Four protons and six neutrons in the 0g9/2 shell with an attraction in J = 3 pairs alone: bounds on the lowest I = 2, T = 1 level

Four protons and six neutrons occupy one j = 9/2 orbit, a finite basis of 20 states. In MeV,
H = −n₃,
where n_J counts the pairs of angular momentum J = 0, …, 9 (isospin 1 for even J, 0 for odd). The lowest level thus has as many J = 3 pairs as its quantum numbers permit. Bound E, the lowest of the 84 levels with total spin I = 2 and isospin T = 1.

Bounds are rounded outwards (lower ones down, upper ones up), and the certificate's collected terms down. Gaps and percentages come from the printed numbers.

⟨H⟩ depends only on the mean n_J ≥ 0, so minimizing it under any conditions that every state obeys bounds E from below. There are 10·9/2 = 45 pairs, so E ≥ 45·(−1) = −45. Written as a sum over pairs, T² fixes Y = n₀ + n₂ + n₄ + n₆ + n₈ at T(T + 1)/2 + 3·10·8/8 = 31. Likewise I² fixes X = 2 n₁ + 6 n₂ + 12 n₃ + 20 n₄ + 30 n₅ + 42 n₆ + 56 n₇ + 72 n₈ + 90 n₉ at I(I + 1) + 10·8·j(j + 1) = 6 + 1980 = 1986. These sum rules give −14.00, at n₃ = 14, n₆ = 69/5 and n₈ = 86/5.

The square of the rank-k multipole operator (k = 2, …, 9) can't be negative. Recoupled into pairs, it is G_k = 10 + 2 Σ R_k(J) n_J ≥ 0, with R_k(J) = −10(−1)^J{9/2 9/2 J; 9/2 9/2 k} (a 6j symbol). The isovector one (k ≥ 1) is G′_k = 30 + 2 (Σ_(J even) − 3 Σ_(J odd)) R_k(J) n_J ≥ 0. The SO(5) quasi-spin Casimir gives n₀ = [(10 − v)(16 − v)/4 + t(t + 1) − 2]/10 at seniority v and reduced isospin t. State counting allows (v, t) = (2, 1), (4, 2), (4, 1), (4, 0) and (6, 2), with n₀ = 14/5, 11/5, 9/5, 8/5 and 7/5, and three more, down to 1/5, so 1/5 ≤ n₀ ≤ 14/5.

Of these 19 inequalities the minimum violates seven. Each step imposes the violated one that raises the bound most. Only the closest runners-up are named, and bounds come from the unrounded minima.
1. G′₅ = 30 − (858 n₀ − 1014 n₁ − 247 n₂ + 1161 n₃ − 17 n₄ − 1017 n₅ + 104 n₆ + 1128 n₇ + 204 n₈ + 108 n₉)/429 is −19.4 there. Imposing G′₅ ≥ 0 gives E ≥ −11.02, at n₂ ≈ 7.09, n₃ ≈ 11.01, n₅ ≈ 2.99 and n₈ ≈ 23.91. In its place, G₄ (which was −5.7) would give −12.93, G₆ (which was −10) would give no gain and G₇ (which was −6.0) would give no gain.
2. G₄ = 10 + (2574 n₀ + 1534 n₁ + 39 n₂ − 1041 n₃ − 1051 n₄ − 51 n₅ + 984 n₆ + 664 n₇ − 1116 n₈ + 324 n₉)/1287 is −19.5 there. Imposing G₄ ≥ 0 gives E ≥ −10.31, at n₂ ≈ 0.285, n₃ ≈ 10.31, n₅ ≈ 3.69, n₆ ≈ 15.39 and n₈ ≈ 15.33. In its place, G₃ (which was −14) would give −10.52, G′₈ (which was −9.3) would give −10.84 and G₆ (which was −4.4) would give −10.85.
3. G₆ = 10 + (858 n₀ + 130 n₁ − 416 n₂ − 160 n₃ + 328 n₄ + 104 n₅ − 365 n₆ + 247 n₇ − 75 n₈ + 9 n₉)/429 is −9.00 there. Imposing G₆ ≥ 0 gives E ≥ −9.37, at n₀ ≈ 1.63, n₁ ≈ 4.46, n₃ ≈ 9.37, n₆ ≈ 8.85, n₈ ≈ 20.53 and n₉ ≈ 0.168. In its place, G′₂ (which was −5.3) would give −9.87.
4. G₇ = 10 − (43758 n₀ − 5746 n₁ − 21216 n₂ + 11424 n₃ + 11288 n₄ − 19176 n₅ + 12597 n₆ − 4603 n₇ + 927 n₈ − 81 n₉)/21879 is −2.9 there. Imposing G₇ ≥ 0 gives E ≥ −8.81, at n₀ ≈ 2.58, n₂ ≈ 2.46, n₃ ≈ 8.81, n₅ ≈ 3.52, n₆ ≈ 8.64, n₈ ≈ 17.31 and n₉ ≈ 1.68. In its place, G₃ (which was −15) would give −9.23.
5. G₃ = 10 − (6006 n₀ + 4550 n₁ + 2093 n₂ − 555 n₃ − 2429 n₄ − 2709 n₅ − 1120 n₆ + 1568 n₇ + 2940 n₈ − 1764 n₉)/3003 is −4.8 there. Imposing G₃ ≥ 0 gives E ≥ −8.29, at n₀ ≈ 1.93, n₂ ≈ 3.52, n₃ ≈ 8.28, n₄ ≈ 2.48, n₅ ≈ 1.75, n₆ ≈ 8.47, n₈ ≈ 14.59 and n₉ ≈ 3.97. In its place, G′₃ (which was −8.0) would give −8.80.
6. G′₃ = 30 − (6006 n₀ − 13650 n₁ + 2093 n₂ + 1665 n₃ − 2429 n₄ + 8127 n₅ − 1120 n₆ − 4704 n₇ + 2940 n₈ + 5292 n₉)/3003 is −1.76 there. Imposing G′₃ ≥ 0 gives E ≥ −8.24, at n₀ ≈ 1.75, n₂ ≈ 2.63, n₃ ≈ 8.24, n₄ ≈ 2.15, n₅ ≈ 2.53, n₆ ≈ 9.29, n₇ ≈ 0.633, n₈ ≈ 15.18 and n₉ ≈ 2.60. In its place, G′₂ (which was −2.3) would give −8.28.
Now all 19 hold. For a certificate, subtract the conditions with rounded multipliers, collect terms, and give all 45 pairs the lowest coefficient:
H ≥ H − 0.03105 G′₅ − 0.2171 G₄ − 0.2451 G₆ − 0.3065 G₇ − 0.07381 G₃ − 0.02714 G′₃ − 0.5076 (Y − 31) − 0.005626 (X − 1986)
≥ 16.7380 − 0.5550 n₀ − 0.5098 n₁ − 0.5550 n₂ − 0.5551 n₃ − 0.5550 n₄ − 0.5550 n₅ − 0.5550 n₆ − 0.5550 n₇ − 0.5550 n₈ − 0.5550 n₉
≥ 16.7380 − 45·0.5551 ≥ −8.25. The unrounded certificate, which isn't printed, proves the stronger −8.24.
Leaving out one group at a time, the linear program falls to −9.34 without the odd-rank G_k, to −8.88 without the even-rank G_k and to −8.32 without the G′_k, and can spare seniority.

Trial states in this sector bound E from above. One of greatest G₂, with n_J ≈ 1.93, 1.40, 5.37, 1.95, 6.73, 2.01, 6.26, 2.30, 10.71, 6.33, gives E ≤ −1.95. The best I = 2, T = 1 vector in 2,486 determinants (0.4 s), with n_J ≈ 0.67, 0.76, 3.62, 4.04, 5.51, 2.64, 9.23, 3.38, 11.97, 3.18, gives E ≤ −4.04. The best vector's excess of 4.21 MeV over −8.25 comes from the certificate's terms (multiplier times value in the unrounded state), led by 0.3065·4.62 for G₇ (34%), 0.2451·3.48 for G₆ (20%), 0.2171·3.70 for G₄ (19%), 0.02714·16.1 for G′₃ (10%) and 0.07381·4.39 for G₃ (8%).

For O of the form a†a†a† (T1) or a†a†a (T2), the three-body terms of O†O + OO† ≥ 0 cancel, which leaves 49 matrix conditions on the n_J, of size ≤ 10. Step 6 violates 34, above all T2 at rank 5/2 and isospin 1/2. That one implies 69 n₀ − 32 n₁ − 3 n₂ − 38 n₃ + 56 n₄ + 72 n₅ − 24 n₆ + 72 n₇ − 14 n₈ − 20 n₉ ≥ 0, where step 6 has −340, and this cut alone gives −7.28. With all 49, a minimum (uncertified) has n_J ≈ 0.99, 0.76, 2.47, 5.38, 4.35, 3.18, 9.50, 2.46, 13.70, 2.22.
conditions | E ≥ | gap | time
sum rules | −14.00 | 441% | <1 ms
linear program | −8.24 | 186% | 4 ms
+ T1 | −6.80 | 122% | 40 ms
+ T2 | −5.38 | 59% | 80 ms
Gaps to the upper bound are shares of the 2.26 MeV of binding below −1.78, the mean energy of all T = 1 states. So −5.38 ≤ E ≤ −4.04 MeV, with the lower bound from the T2 row, whose own certificate isn't printed.

Nearby spins have these numbers of levels, two lower bounds and upper bound.
I | levels | linear program | + T1, T2 | E ≤
0 | 24 | −8.28 | −5.21 | −4.43
1 | 40 | −8.26 | −5.31 | −3.80
2 | 84 | −8.24 | −5.38 | −4.04
3 | 94 | −8.21 | −5.34 | −3.98
4 | 129 | −8.16 | −5.29 | −4.40
5 | 129 | −8.11 | −5.23 | −4.22
6 | 150 | −8.04 | −5.15 | −4.15
7 | 139 | −7.96 | −5.06 | −3.79
The lowest T = 1 level lies at or below −4.43. Run on all 25 possible spins, listed or not, the linear program leaves I ≤ 22 for it, the least bound among the rest being −4.16 at I = 23. Adding T1 and T2 leaves I ≤ 11, the least bound among the rest being −4.39 at I = 12.